Weighted clusters for the SU(4) Heisenberg model on the trellis lattice, J = (1, 1, 0.5)

SU(4) spins, each with four colours, sit on the infinite trellis lattice (3³.4²). Its 2D cell has two sites (A1, A2), and A1(1,0) is A1 shifted by (1,0) cells. Each cell's five bonds form three symmetry classes:
class 1, J₁ = 1: A1–A1(1,0), A2–A2(1,0) (making chains)
class 2, J₂ = 1: A1–A2, A1–A2(1,0) (making chains)
class 3, J₃ = 0.5: A1–A2(0,1) (making dimers)
H = Σ J Pᵢⱼ counts each bond once. Pᵢⱼ swaps two sites' colours. Bound the ground-state energy per site, e.

Bounds are rounded outwards (lower ones down, upper ones up). Unless stated otherwise, gaps and percentages come from the printed numbers.

Let p₁, p₂, p₃ be the means of ⟨P⟩ over each class. Then e = p₁ + p₂ + 0.25 p₃. The contents of Young diagrams with at most four rows show 2p₁ + 2p₂ ≥ −3 on a four-arm star (A1, A2, A1(1,0), A1(−1,0), A2(1,0)) and 2p₁ + 2p₂ + p₃ ≥ −3 on a five-arm star (A1, A2, A1(1,0), A1(−1,0), A2(1,0), A2(0,1)). Multiplying by 0.25 and 0.25 and summing gives e ≥ −1.5000.

Any state bounds e from above. These repeat a unit along the given cell vectors, perhaps with commuting or disjoint gates on top, so that interval arithmetic can evaluate them on the infinite lattice.
optimized unit | repeated by | e ≤
four unentangled spins | (2,0) (1,−1) | 10⁻⁶
one 8-site cluster | (3,−1) (1,1) | −1.0612
two 8-site clusters joined by four 2-site gates | (4,0) (2,−2) | −1.0612

For Anderson's cluster bound, spread one cell's total couplings, 2 for p₁, 2 for p₂ and 0.5 for p₃, over the matching terms in a cluster, to make an operator W. Averaged over its symmetry copies, ⟨W⟩ = 2e in the ground state, so e ≥ λ/2 for its lowest eigenvalue λ. The weights can be tuned, and other terms added with weights that cancel over equivalent places, since neither changes that average. These are four of 28 clusters tried with tuned weights, each the best trade-off of bound and simplicity in its size range, except III, picked as a weaker contrast:
I, A1 with its five neighbours: A1, A2(0,1), A2, A2(1,0), A1(1,0), A1(−1,0)
II, A1 with its five neighbours and two further sites: A1, A2(0,1), A2, A2(1,0), A1(1,0), A1(−1,0), A2(−1,0), A2(2,0)
III, a square with two of its ten neighbours and two further sites: A1, A1(1,0), A2(1,1), A2(0,1), A1(0,1), A2(1,0), A1(1,−1), A2(0,2)
IV, A1 with its five neighbours and four further sites: A1, A2(0,1), A2, A2(1,0), A1(1,0), A1(−1,0), A2(−1,0), A2(2,0), A1(2,0), A1(−2,0)

The table has certified lower bounds on e, with the number of free weights in brackets. The gap is from a row's best bound to the best trial state's energy, relative to 1.6237, that state's depth below the infinite-temperature energy 0.5625.
cluster | sites | bonds by class | equal weights | tuned weights | added pair terms | added three-site terms | gap | seconds
I | 6 | 3+4+1 | −1.5064 | −1.4748 (2) | none free | −1.4733 (4) | 25% | 0.4
II | 8 | 5+6+1 | −1.5040 | −1.3481 (4) | −1.3447 (6) | −1.3342 (16) | 17% | 2
III | 8 | 2+4+4 | −2.0996 | −1.9903 (1) | −1.9878 (2) | −1.9874 (4) | 57% | 0.8
IV | 10 | 7+8+1 | −1.5373 | −1.3319 (6) | −1.3255 (12) | not run | 16% | 7
On IV, tuned weights close 43% of the gap from −1.5373 and added pair terms 1.3%. The 6 sites of I beat the 8 of III by 0.5141.

Number the sites of IV from 1 to 10. Each row's terms share its weight evenly.
for | terms | equal weight | mean in a ground state of that W | tuned weight
p₁ | 1–5, 1–6 | 4/7 | −0.122 | 1.21
p₁ | 3–4 | 2/7 | −0.170 | 0.14
p₁ | 3–7, 4–8 | 4/7 | −0.819 | 0.52
p₁ | 5–9, 6–10 | 4/7 | −0.868 | 0.13
p₂ | 1–3, 1–4 | 0.5 | −0.286 | 1.62
p₂ | 3–6, 4–5 | 0.5 | −0.910 | 0.14
p₂ | 5–8, 6–7 | 0.5 | −0.935 | 0.13
p₂ | 7–10, 8–9 | 0.5 | −0.982 | 0.11
p₃ | 1–2 | 0.5 | −0.871 | 0.5
Equal weights let p₁ be −0.868 on 5–9 but −0.122 on the equivalent 1–5. Tuning gives these two terms the weights 0.065 and 0.61, and both means become −0.455 in a mixture of the tuned W's lowest states. For the Young diagrams [3,3,2,2], [4,2,2,2], [3,3,3,1], [4,3,2,1], [5,2,2,1], W's lowest levels are −2.6637, −2.6304, −2.5904, −2.5609, −2.5005, and no other sector goes below the least of them. With these rounded weights, interval Cholesky factorization proves W ≥ −2.6638, so e ≥ −1.3319.

That optimum still tells apart operators that the lattice makes equivalent. Added terms equalize the sets (a), (b) and (c) in turn, each the best of up to four tried, using five of the six further free weights.
set | added terms | mean just before its turn | weight
(a) | P on 1–7, 1–8 | 0.202 | 0.12
(a) | P on 3–5, 4–6 | 0.122 | −0.01
(a) | P on 3–10, 4–9 | 0.099 | −0.11
(b) | P on 5–10, 6–9 | −0.023 | 0.03
(b) | P on 7–8 | −0.191 | −0.03
(c) | P on 1–9, 1–10 | 0.463 | −0.08
(c) | P on 3–8, 4–7 | 0.496 | 0.09
(c) | P on 5–6 | 0.474 | −0.01
The nine earlier weights are now 1.19, 0.15, 0.46, 0.2, 1.62, 0.26, 0.06, 0.06, 0.5. With this rounding, W ≥ −2.6512, so e ≥ −1.3256, a gain of 0.0063. With unrounded weights, the three steps bring 64.5%, 24.5% and 11.0% of the gain. The table's −1.3255 comes from a separate certificate, with all twelve free weights tuned to seven decimals.

The best lower bound is the table's entry for IV with added pair terms, whose certificate isn't printed. So −1.3255 ≤ e ≤ −1.0612, which is 1.0612 to 1.3255 below the unentangled state's 0. Diagonalizing 8 sites with periods (3,−1) (1,1) gives an uncertified −1.3926, which the lower bound rules out for the infinite lattice.
uncertified mean | optimum of cluster IV | best trial state | difference × coefficient in e
p₁ | −0.4491 | −0.3967 | 0.0524
p₂ | −0.8001 | −0.7270 | 0.0731
p₃ | −0.3047 | 0.2500 | 0.1387
The last column adds up to 0.2642, which differs from cluster IV's gap of 0.2643 owing to rounding.

Retuning cluster II, without added terms, at other values of J₂ gives these bounds, beside its uncertified means:
J₂ | e ≥ | p₁ | p₂ | p₃
0.25 | −1.1978 | −0.99 | 0.16 | −0.98
0.5 | −1.1731 | −0.96 | 0.03 | −0.92
0.75 | −1.1863 | −0.83 | −0.21 | −0.79
1.25 | −1.5552 | −0.47 | −0.83 | −0.15
1.5 | −1.7647 | −0.47 | −0.84 | −0.12
2 | −2.1875 | −0.47 | −0.85 | −0.07
Used as a trial state at another J₂, the original ground state has energy e + (p₂)(J₂ − 1), which can't be below that row's bound. Since e ≤ −1.0612, J₂ = 0.25 gives p₂ ≤ (−1.1978 + 1.0612)/(−0.75) ≤ 0.183.